Ground-state bootstrap of an anharmonic well in a magnetic field

A spinless particle of unit mass and charge moves in ℝ², with ħ = 1, in a uniform field B = 0.5 across the plane. H = ½(p − A)² + V, with A = ½B(−y, x) and
  V = −0.5(x² + y²) − 0.1(x² + y²)² + 2x²y² + 0.25(x² + y²)³.
Bound the ground energy E₀ on both sides.

Bounds, including those on V and trial energies, are rounded outwards (lower ones down, upper ones up). Widths and growth factors come from the printed numbers, and keep two significant digits.

Expanded,
  H = 0.5p_x² + 0.5p_y² − 0.25xp_y + 0.25yp_x + 0.25x⁶ + 0.75x⁴y² + 0.75x²y⁴ + 0.25y⁶ − 0.1x⁴ + 1.8x²y² − 0.1y⁴ − 0.46875x² − 0.46875y².
Means are averaged over the symmetries (x, y) → (−x, −y); y → −y with complex conjugation; (x, y) → (y, −x). The equations of motion are
  i[H, x] = p_x + 0.25y
  i[H, y] = p_y − 0.25x
  i[H, p_x] = 0.25p_y − 1.5x⁵ − 3x³y² − 1.5xy⁴ + 0.4x³ − 3.6xy² + 0.9375x
  i[H, p_y] = −0.25p_x − 1.5x⁴y − 3x²y³ − 1.5y⁵ − 3.6x²y + 0.4y³ + 0.9375y
and stationarity gives
  O = xp_x: (80⟨p_x²⟩ + 20⟨xp_y⟩ + 20⟨yp_x⟩ − 120⟨x⁶⟩ − 240⟨x⁴y²⟩ − 120⟨x²y⁴⟩ + 32⟨x⁴⟩ − 288⟨x²y²⟩ + 75⟨x²⟩)/80 = 0
  O = yp_y: (80⟨p_y²⟩ − 20⟨xp_y⟩ − 20⟨yp_x⟩ − 120⟨x⁴y²⟩ − 240⟨x²y⁴⟩ − 120⟨y⁶⟩ − 288⟨x²y²⟩ + 32⟨y⁴⟩ + 75⟨y²⟩)/80 = 0
No operator lowers the ground energy, so ⟨O†[H, O]⟩ ≥ 0:
  O = x − iy: −⟨xp_y⟩ + ⟨yp_x⟩ + 0.25⟨x²⟩ + 0.25⟨y²⟩ + 1 ≥ 0
  O = p_x + ip_y: (−20⟨p_x²⟩ − 20⟨p_y²⟩ + 120⟨x⁵p_y⟩ − 120⟨x⁴yp_x⟩ + 240⟨x³y²p_y⟩ − 240⟨x²y³p_x⟩ + 120⟨xy⁴p_y⟩ − 120⟨y⁵p_x⟩ − 32⟨x³p_y⟩ − 288⟨x²yp_x⟩ + 288⟨xy²p_y⟩ + 32⟨y³p_x⟩ − 75⟨xp_y⟩ + 75⟨yp_x⟩ + 360⟨x⁴⟩ + 720⟨x²y²⟩ + 360⟨y⁴⟩ + 96⟨x²⟩ + 96⟨y²⟩ − 75)/80 ≥ 0
  O = p_x − ip_y: (20⟨p_x²⟩ + 20⟨p_y²⟩ − 120⟨x⁵p_y⟩ + 120⟨x⁴yp_x⟩ − 240⟨x³y²p_y⟩ + 240⟨x²y³p_x⟩ − 120⟨xy⁴p_y⟩ + 120⟨y⁵p_x⟩ + 32⟨x³p_y⟩ + 288⟨x²yp_x⟩ − 288⟨xy²p_y⟩ − 32⟨y³p_x⟩ + 75⟨xp_y⟩ − 75⟨yp_x⟩ + 360⟨x⁴⟩ + 720⟨x²y²⟩ + 360⟨y⁴⟩ + 96⟨x²⟩ + 96⟨y²⟩ − 75)/80 ≥ 0
  O = p_x − ix: (−160⟨p_x²⟩ + 40⟨xp_y⟩ − 40⟨yp_x⟩ − 240⟨x⁶⟩ − 480⟨x⁴y²⟩ − 240⟨x²y⁴⟩ + 664⟨x⁴⟩ + 144⟨x²y²⟩ + 120⟨y⁴⟩ + 54⟨x²⟩ + 288⟨y²⟩ + 5)/160 ≥ 0
  O = p_y − iy: (−160⟨p_y²⟩ + 40⟨xp_y⟩ − 40⟨yp_x⟩ − 240⟨x⁴y²⟩ − 480⟨x²y⁴⟩ − 240⟨y⁶⟩ + 120⟨x⁴⟩ + 144⟨x²y²⟩ + 664⟨y⁴⟩ + 288⟨x²⟩ + 54⟨y²⟩ + 5)/160 ≥ 0
Products of x and p are Weyl-ordered.

The lowest Landau level and V ≥ −0.351, which a sum of squares proves, give E₀ ≥ −0.101. With mixed moments, H equals 0.826 + v†Gv, where the positive pivots of G's Gaussian elimination show that it is a sum of squares:
  v = (p_y, ip_x, iy³, xy², ix²y, x³, iy, x), G = [0.5, −0.08, −0.171, 0, −0.491, 0, −0.413, −0.125; −0.08, 0.5, 0, 0.491, 0, 0.171, 0.125, 0.413; −0.171, 0, 0.25, −0.028, 0.116, −0.0097, −0.05, 0.021; 0, 0.491, −0.028, 0.518, −0.079, 0.116, 0.059, 0.45; −0.491, 0, 0.116, −0.079, 0.518, −0.028, 0.45, 0.059; 0, 0.171, −0.0097, 0.116, −0.028, 0.25, 0.021, −0.05; −0.413, 0.125, −0.05, 0.059, 0.45, 0.021, 0.53525, 0.151; −0.125, 0.413, 0.021, 0.45, 0.059, −0.05, 0.151, 0.53525], pivots ≈ 0.50, 0.49, 0.19, 0.023, 0.0065, 0.053, 4.9×10⁻⁴, 2.4×10⁻⁴
So E₀ ≥ 0.826.

By themselves, squares O†O with O above weight 3 add nothing, since their leading terms can't cancel. They count in the rows that impose both ⟨O†O⟩ ≥ 0 and ⟨O†[H, O]⟩ ≥ 0. The weights are 1 for x and y and 3 for each momentum. The table has the least and greatest ⟨H⟩ that the constraints allow, for all O up to a weight, from exactly checked semidefinite duals. The width between them is relative to E₀ − min V ≈ 1.25.

constraints | free moments | lower | upper | width | seconds
squares only | 9 | 0.827 | none | — | 0.01
both, weight 3 | 11 | 0.827 | 1.53 | 0.56 | 0.03
both, weight 4 | 18 | 0.865 | 0.930 | 0.052 | 0.06
both, weight 5 | 28 | 0.8935 | 0.8980 | 0.0036 | 0.1
both, weight 6 | 37 | 0.894913 | 0.89514 | 1.8×10⁻⁴ | 0.4
both, weight 7 | 52 | 0.89499038 | 0.89499078 | 3.2×10⁻⁷ | 1

A trial state with 46 oscillator states a mode gives E₀ ≤ 0.89499054. With constraints left out at weight 5, each bound's distance from the opposite end of the best interval, [0.89499038, 0.89499054], grows by the factor in brackets:

restriction | lower | upper
momenta appear in no product | 0.8857 (×6.2) | 1.40 (×170)
no O above weight 3 mixes variables | 0.884 (×7.4) | 1.22 (×110)
⟨O†[H, O]⟩ ≥ 0 only to weight 4, stationarity kept | 0.8935 (×1.0) | 0.913 (×6.0)
⟨O†O⟩ only to weight 4 | 0.869 (×17) | 0.928 (×11)

With ⟨H⟩ at most the trial state's energy, the constraints bound other means, beside uncertified values.

mean of | certified at weight 5 | an optimum with squares only
L = xp_y − yp_x | [0.0001, 0.0032] | 0.023
x² + y² | [0.6686, 0.6754] | 0.73
(x² + y²)² | [0.7796, 0.7891] | 0.90

The trial states (x + iy)ᵐ exp(−(x² + y²)/4v) have energies
  m = 0: 0.25/v − 0.9375v + 1.2v² + 12v³ ≤ 0.984 at v = 0.29
  m = 1: 0.5/v − 0.25 − 1.875v + 3.6v² + 48v³ ≤ 2.255 at v = 0.24
At B = 0, weight 5 and a trial state put the ground energy in [0.8726, 0.8742], so the diamagnetic shift is in [0.02079, 0.02240]. In other fields, at weight 5:

B | E₀ | ⟨xp_y − yp_x⟩
0.25 | [0.8779, 0.8823] | [−0.0009, 0.0027]
0.75 | [0.9195, 0.9241] | [0.0006, 0.0053]
1 | [0.9554, 0.9602] | [0.0012, 0.0069]